Local energies of the spin-1 Heisenberg two-leg ladder with single-ion anisotropy

Each cell n ∈ ℤ has spins aₙ and bₙ of length 1 (ħ = 1), and

H = Σₙ [aₙ·aₙ₊₁ + bₙ·bₙ₊₁ + aₙ·bₙ + 0.5 [(aᶻₙ)² + (bᶻₙ)²]].

Bound the ground-state energy per cell, e, by Barta's inequality with Jastrow functions.

Bounds are rounded outwards (lower ones down, upper ones and ⟨H⟩ up). Gaps come from the printed bounds.

Turning a₁, b₂, a₃, b₄, … by π about z leaves no positive off-diagonal element. The ground state is then nonnegative, so for any ψ > 0, e is an average of the local energy Hψ/ψ per cell over configurations, and at least its minimum. For spins of length s and z component m, put ψ = φ Π √binomial(2s, s + m). A step from m to m ± 1 then contributes s ∓ m in place of a square root. A pattern lists the sites in the order a₁, b₁, a₂, … and repeats. In patterns, +, 0 and − are m = 1, 0 and −1.

For φ = 1 the local energy is 4 on ++, −0.5 on +0, 0 on +−, −3 on 00, −5.25 on +0−+, −4.5 on +0−0 and −8 on +−−+, and a search of all patterns finds nothing lower than −8.

For φ = Πₙ u^((aᶻₙ)² + (bᶻₙ)²), lowering aᶻₙ and raising aᶻₙ₊₁ multiplies φ by u^(−2aᶻₙ + 2aᶻₙ₊₁ + 2); lowering bᶻₙ and raising bᶻₙ₊₁, by u^(−2bᶻₙ + 2bᶻₙ₊₁ + 2); lowering aᶻₙ and raising bᶻₙ, by u^(−2aᶻₙ + 2bᶻₙ + 2) (with the values before the move).

pattern | local energy | at u = 4/3
++ | 4 | 4.0000
+0 | 0.5 − u² | −1.2778
+− | 2 − 2u⁻² | 0.8750
00 | −3u² | −5.3333
+0−0 | −1.5 − 2u⁻² − u² | −4.4028
+−−+ | −2 − 6u⁻² | −5.3750

Each piece of the local energy depends on at most three consecutive spins, so a configuration is a path through overlapping words, and the lowest is a cycle. The table shows a few, including the lowest from a search of them all, the pattern +−−+, so e ≥ −5.375.

For φ = Πₙ u^((aᶻₙ)² + (bᶻₙ)²) v^(aᶻₙbᶻₙ) w^(bᶻₙaᶻₙ₊₁), lowering aᶻₙ and raising aᶻₙ₊₁ multiplies φ by u^(−2aᶻₙ + 2aᶻₙ₊₁ + 2) v^(−bᶻₙ + bᶻₙ₊₁) w^(−bᶻₙ₋₁ + bᶻₙ); lowering bᶻₙ and raising bᶻₙ₊₁, by u^(−2bᶻₙ + 2bᶻₙ₊₁ + 2) v^(−aᶻₙ + aᶻₙ₊₁) w^(−aᶻₙ₊₁ + aᶻₙ₊₂); lowering aᶻₙ and raising bᶻₙ, by u^(−2aᶻₙ + 2bᶻₙ + 2) v^(aᶻₙ − bᶻₙ − 1) w^(−bᶻₙ₋₁ + aᶻₙ₊₁).

pattern | local energy | at u = 16/13, v = 16/15, w = 15/11
++ | 4 | 4.0000
+0 | 1.5 − w − u² | −1.3784
+− | 2 − 2u⁻²vw² | −0.6188
00 | −u²v⁻¹ − 2u² | −4.4497
++−− | −4u⁻²v⁻²w² | −4.3157
+−−+ | −2 − 2u⁻²vw⁻² − 4u⁻²v²w⁻² | −4.3731
+0−+0− | −1 − (2/3)(u⁻²v + v⁻¹w² + v²w⁻¹) − (4/3)u⁻²vw | −4.4682

With words of five spins, the search finds no cycle below the pattern +0−+0−, so e ≥ −4.4682.

For φ = Πₙ u^((aᶻₙ)² + (bᶻₙ)²) v^(aᶻₙbᶻₙ + aᶻₙaᶻₙ₊₁ + bᶻₙbᶻₙ₊₁), lowering aᶻₙ and raising aᶻₙ₊₁ multiplies φ by u^(−2aᶻₙ + 2aᶻₙ₊₁ + 2) v^(−aᶻₙ₋₁ + aᶻₙ − bᶻₙ − aᶻₙ₊₁ + bᶻₙ₊₁ + aᶻₙ₊₂ − 1); lowering bᶻₙ and raising bᶻₙ₊₁, by u^(−2bᶻₙ + 2bᶻₙ₊₁ + 2) v^(−bᶻₙ₋₁ − aᶻₙ + bᶻₙ + aᶻₙ₊₁ − bᶻₙ₊₁ + bᶻₙ₊₂ − 1); lowering aᶻₙ and raising bᶻₙ, by u^(−2aᶻₙ + 2bᶻₙ + 2) v^(−aᶻₙ₋₁ + bᶻₙ₋₁ + aᶻₙ − bᶻₙ − aᶻₙ₊₁ + bᶻₙ₊₁ − 1).

pattern | local energy | at u = 16/17, v = 17/23
++ | 4 | 4.0000
+0 | 1.5 − v⁻² − u²v⁻¹ | −1.5289
+− | 2 − 2u⁻²v⁻³ | −3.5915
00 | −3u²v⁻¹ | −3.5954
+−−+ | −2 − 6u⁻²v⁵ | −3.4942
++−−00 | 2/3 − (4/3)(u⁻²v⁻¹ + v⁻¹) − (1/3)u²v⁻¹ | −3.5732

With words of seven spins, the search finds no cycle below the pattern 00, so e ≥ −3.5954.

A matrix-product state of bond dimension 32 gives e ≤ −3.176. Each row below optimizes one factor for every product of z components of its type and of even degree. Distances count places in the order above. The factors printed above were simplified, so a row of the same type can do better. A gap is the distance to −3.176 as a fraction of that bound's depth below the infinite-temperature energy of 2/3.

products | factors | e ≥ | gap | some lowest patterns | ⟨H⟩ in ψ | time
one site | 2 | −5.359 | 57% | 00, +−−+ | −2.119 | 0.01 s
pairs, distance ≤ 1 | 4 | −4.416 | 32% | 00, ++−−, +−−+ | −1.999 | 0.03 s
pairs, distance ≤ 2 | 6 | −3.554 | 9.8% | 00, +−−+, ++−−00 | −3.021 | 0.07 s
pairs, distance ≤ 3 | 8 | −3.527 | 9.1% | 00, ++−−, +−−+ | −3.029 | 0.5 s
degree ≤ 4, distance ≤ 1 | 6 | −4.344 | 30% | 00, ++−−, +0−0 | −1.990 | 0.04 s
degree ≤ 4, distance ≤ 2 | 16 | −3.483 | 8.0% | 00, +0−0, +−−+ | −3.023 | 0.2 s

So local energies and that state give −3.483 ≤ e ≤ −3.176. The lower bound comes from the optimized factors of the row “degree ≤ 4, distance ≤ 2”, by a separate certificate that is not printed. For comparison, locally translation-invariant density matrices on six spins give e ≥ −3.324 (1 s), a gap of 0.148, which is 2.1 times narrower than the 0.307 of local energies. Altogether, with those density matrices, −3.324 ≤ e ≤ −3.176.